Effective mass along ∇x from the ground state's density, in a body-centred cubic lattice with space group I4̄3m

In the infinite continuum, H = −∇² + (∇²√ρ)/√ρ has ground state √ρ, where

ρ = 1 + 0.15 C₁ − 0.5 C₂
C₁ = cos(x + y) + cos(x − y) + cyclic
C₂ = sin 2x sin y sin z + cyclic

For small k along ∇x the lowest band is φ|k|². Bound φ = m/m*, which is also a mean-field condensate's superfluid fraction at this density. “+ cyclic” adds the two images, under x → y → z → x, of all the terms before it in its sum.

Bounds and percentage ranges are rounded outwards (lower limits down, upper ones up). Percentages come from the printed numbers.

For periodic u, the state √ρ exp(iκ(x + u)) has energy κ²J, where J = ⟨ρ|∇(x + u)|²⟩ is a mean over the cell. The best u is exact to order κ², so φ = min J. Subdividing the cell proves 0.21 ≤ ρ ≤ 2.25, so φ ≥ 0.21. By Cauchy–Schwarz, any conserved current also gives a lower bound. A uniform one gives φ ≥ 1/⟨1/ρ⟩ ≥ 0.85, and straight streamlines (Leggett) the mean of each line's harmonic mean, φ ≥ 0.87. At fixed x, ρ averages to 1, so no u(x) improves on φ ≤ 1.

Any u has a residual r = ∇·ρ∇(x + u), and correcting it would lower J by exactly ⟨r (−∇·ρ∇)⁻¹ r⟩. Replacing ρ there by its extremes puts the minimum between J − R/0.21 and J − R/2.25, where R = ⟨r (−∇²)⁻¹ r⟩. These 27 waves are needed, with −∇²f = tf:

wave | t | mean square
f₁ = sin x cos y + sin x cos z | 2 | 1/2
f₂ = cos 2x sin y sin z | 6 | 1/8
f₃ = cos x sin 2y sin z + cos x sin y sin 2z | 6 | 1/4
f₄ = sin y sin z | 2 | 1/4
f₅ = sin 2x | 4 | 1/2
f₆ = sin 2x cos y cos z | 6 | 1/8
f₇ = sin x cos 2y cos z + sin x cos y cos 2z | 6 | 1/4
f₈ = sin 2x cos 2y + sin 2x cos 2z | 8 | 1/2
f₉ = sin 2y sin 2z | 8 | 1/4
f₁₀ = sin 3x cos y + sin 3x cos z | 10 | 1/2
f₁₁ = sin x cos 3y + sin x cos 3z | 10 | 1/2
f₁₂ = sin 3y sin z + sin y sin 3z | 10 | 1/2
f₁₃ = cos 2x sin 2y sin 2z | 12 | 1/8
f₁₄ = cos 3x sin 2y sin z + cos 3x sin y sin 2z | 14 | 1/4
f₁₅ = sin 3x cos 2y cos z + sin 3x cos y cos 2z | 14 | 1/4
f₁₆ = cos 2x sin 3y sin z + cos 2x sin y sin 3z | 14 | 1/4
f₁₇ = sin 2x cos 3y cos z + sin 2x cos y cos 3z | 14 | 1/4
f₁₈ = cos x sin 3y sin 2z + cos x sin 2y sin 3z | 14 | 1/4
f₁₉ = sin x cos 3y cos 2z + sin x cos 2y cos 3z | 14 | 1/4
f₂₀ = sin 4x | 16 | 1/2
f₂₁ = sin 3x cos 3y + sin 3x cos 3z | 18 | 1/2
f₂₂ = sin 4x cos 2y + sin 4x cos 2z | 20 | 1/2
f₂₃ = sin 2x cos 4y + sin 2x cos 4z | 20 | 1/2
f₂₄ = sin 3x cos 3y cos 2z + sin 3x cos 2y cos 3z | 22 | 1/4
f₂₅ = sin 2x cos 3y cos 3z | 22 | 1/8
f₂₆ = sin 4x cos 2y cos 2z | 24 | 1/8
f₂₇ = sin 2x cos 4y cos 2z + sin 2x cos 2y cos 4z | 24 | 1/4

∇x·∇C₁ = −2 f₁ and ∇x·∇C₂ = 2 f₂ + f₃. So u = 0 has r = −0.3 f₁ − f₂ − 0.5 f₃ and R = 0.3²×(1/2)/2 + 1²×(1/8)/6 + 0.5²×(1/4)/6 ≈ 0.05375, giving 0.744 ≤ φ ≤ 0.977, which gains nothing from below. Next vary u in f₁, f₂ and f₃.

−∇·(C₁∇f₁) = f₁ + 2 f₅ + 6 f₆ + 3 f₇ + 2 f₈
−∇·(C₂∇f₁) = −(1/2) f₂ + (1/4) f₃ − (1/2) f₄ + f₉ + (3/4) f₁₂ − 2 f₁₃ − (5/4) f₁₄ − (5/4) f₁₆
−∇·(C₁∇f₂) = (5/2) f₃ + 4 f₁₃ + (9/2) f₁₄
−∇·(C₂∇f₂) = −(1/8) f₁ + (3/8) f₇ + (5/8) f₁₀ + (5/8) f₁₁ − (7/8) f₁₅ − (7/8) f₁₉ + f₂₀ − (9/8) f₂₁ − (5/4) f₂₂ + (11/8) f₂₄ + (3/2) f₂₆
−∇·(C₁∇f₃) = 5 f₂ + (5/2) f₃ + 3 f₄ + 6 f₉ + (7/2) f₁₂ + 8 f₁₃ + (9/2) f₁₆ + (9/2) f₁₈
−∇·(C₂∇f₃) = (1/8) f₁ + (1/2) f₅ + (3/4) f₆ − (3/8) f₇ − (1/2) f₈ + (5/8) f₁₀ − (5/8) f₁₁ − (7/8) f₁₅ − (7/4) f₁₇ + (7/8) f₁₉ − (9/8) f₂₁ − (5/4) f₂₃ + (11/8) f₂₄ + (11/4) f₂₅ + (3/2) f₂₇

With coefficients c₁, c₂ and c₃, J = 1 + 0.3 c₁ + 0.25 c₂ + 0.25 c₃ + 1.075 c₁² + 0.0625 c₁c₂ − 0.0625 c₁c₃ + 0.75 c₂² + 0.1875 c₂c₃ + 1.59375 c₃². Near its minimum, u = −0.14 f₁ − 0.15 f₂ − 0.07 f₃ has J ≈ 0.9514 and
r = 0.006 f₁ − 0.0125 f₂ − 0.015 f₃ + 0.0665 f₄ + 0.0245 f₅ + 0.09975 f₆ + 0.048 f₇ + 0.0595 f₈ − 0.007 f₉ − 0.06875 f₁₀ − 0.025 f₁₁ − 0.01575 f₁₂ + 0.314 f₁₃ + 0.18875 f₁₄ + 0.09625 f₁₅ + 0.13475 f₁₆ + 0.06125 f₁₇ + 0.04725 f₁₈ + 0.035 f₁₉ − 0.075 f₂₀ + 0.12375 f₂₁ + 0.09375 f₂₂ + 0.04375 f₂₃ − 0.15125 f₂₄ − 0.09625 f₂₅ − 0.1125 f₂₆ − 0.0525 f₂₇.
Then R ≈ 0.00501 (its largest parts being 20% from f₁₃, 13% from f₁₄ and 11% from f₄), so 0.927 ≤ φ ≤ 0.950. The best u has the symmetry of ∇x·∇ρ, and all such waves up to a cutoff give:

symmetrized waves in u | J ≤ | φ ≥ | φ ≤ | width/(1 − φ) | time
7 with t ≤ 6 | 0.951 | 0.930 | 0.949 | 35% | 0.3 s
20 with t ≤ 14 | 0.9481 | 0.9406 | 0.9474 | 13% | 5 ms
47 with t ≤ 26 | 0.9467 | 0.9451 | 0.9465 | 2.6% | 18 ms
109 with t ≤ 50 | 0.94633 | 0.94609 | 0.94631 | 0.41% | 22 ms
242 with t ≤ 88 | 0.946273 | 0.946241 | 0.946270 | 0.054% | 49 ms
541 with t ≤ 152 | 0.9462645 | 0.9462620 | 0.9462642 | 0.0041% | 0.1 s

So 1.0567873 ≤ m*/m ≤ 1.0567898. Second order in ρ − 1 gives 1 − 0.05375, which is provably too low, by 0.022% to 0.027% of 1 − φ.

Changing the modulation gives:

ρ | second order | certified φ
1 + 0.075 C₁ − 0.25 C₂ | 0.9866 | [0.9869, 0.9870]
1 − 0.075 C₁ + 0.25 C₂ | 0.9866 | [0.9852, 0.9853]
1 + 0.15 C₁ | 0.9775 | [0.9783, 0.9784]